Making a bootstrap see the offset charge of a Cooper-pair box with Josephson energy −cos φ + 0.25 cos 3φ

An island has H = 4(n − g)² + V in units of e²/2C, with V = −cos φ + 0.25 cos 3φ and offset charge g = 0.5. The phase has period 2π, and n = −i d/dφ counts Cooper pairs, with no cut-off. Bound the ground energy E₀.

Bounds, including those on the charging energy, ε and the shift, are rounded outwards (lower ones down, upper ones up). Gaps and percentages come from the printed numbers.

The charging energy is 4n² − 4n + 1. With u = exp(iφ), n − g has the same commutators as n, so squares alone can't prove more than the ground energy at g = 0. But charges are integers, which makes P = n(n − 1) nonnegative.

Subtracting
  3.4n(n − 1)
leaves the charging energy 0.6n² − 0.6n + 1, which is at least 0.85 for all real n. Its offset can only raise the energy, so E₀ ≥ 0.85 + min ε, where ε is the local energy of any exp F under 0.6n² + V. Take
  F = 0.72 cos φ − 0.04 cos 3φ
  ∂F = −0.72 sin φ + 0.12 sin 3φ
  ε = −0.15984 − 0.568 cos φ + 0.20736 cos 2φ + 0.034 cos 3φ − 0.05184 cos 4φ + 0.00432 cos 6φ
A sum of squares proves ε ≥ −0.56, so E₀ ≥ 0.29. On the charge states −1, 0, 1, 2,
  H = [9, −0.5, 0, 0.125; −0.5, 1, −0.5, 0; 0, −0.5, 1, −0.5; 0.125, 0, −0.5, 9],
and the vector (0.06, 1, 1, 0.06) gives E₀ ≤ 0.47116.

Level L imposes ⟨O†O⟩ ≥ 0 on products of up to L of V's exponentials, or up to L − 1 and one charge, and ⟨O†PO⟩ ≥ 0 on products of up to L − 1. The duals are checked exactly. The gap is the distance to the best upper bound, relative to the shift E₀(g) − E₀(0) ≈ 0.593.

L | free moments | lower bound without P | with P | gap | seconds
1 | 9 | −0.24 | 0.28 | 0.32 | 0.01
2 | 26 | −0.1225 | 0.4674 | 0.0051 | 0.03
3 | 44 | −0.12240067 | 0.47040320 | 4.4×10⁻⁷ | 0.1

A trial state with |n| ≤ 30 gives E₀ ≤ 0.47040346. At g = 0, the last bound without P and a similar trial state put E₀(0) in [−0.12240067, −0.12240066], so the shift lies in [0.59280386, 0.59280413]. At level 2 the heaviest term with P is about 3.2 O†PO, with O ≈ 1 − 0.1u − 0.1u⁻¹, rounded to tenths and without any smaller terms.

kept at level 2 (selected cases) | lower bound | part of the full gain
no P | −0.1225 | 0%
only ⟨P⟩ ≥ 0 | 0.3762 | 84.5%
everything | 0.4674 | 100%

The last optimum without P has ⟨n⟩ = g and ⟨n(n − 1)⟩ = −0.22, which no integer charge allows.

As the offset varies:

g | E₀, from level 2 and a trial state
0.1 | [−0.08747, −0.08706]
0.2 | [0.01605, 0.01670]
0.3 | [0.17829, 0.17922]
0.4 | [0.3657, 0.3674]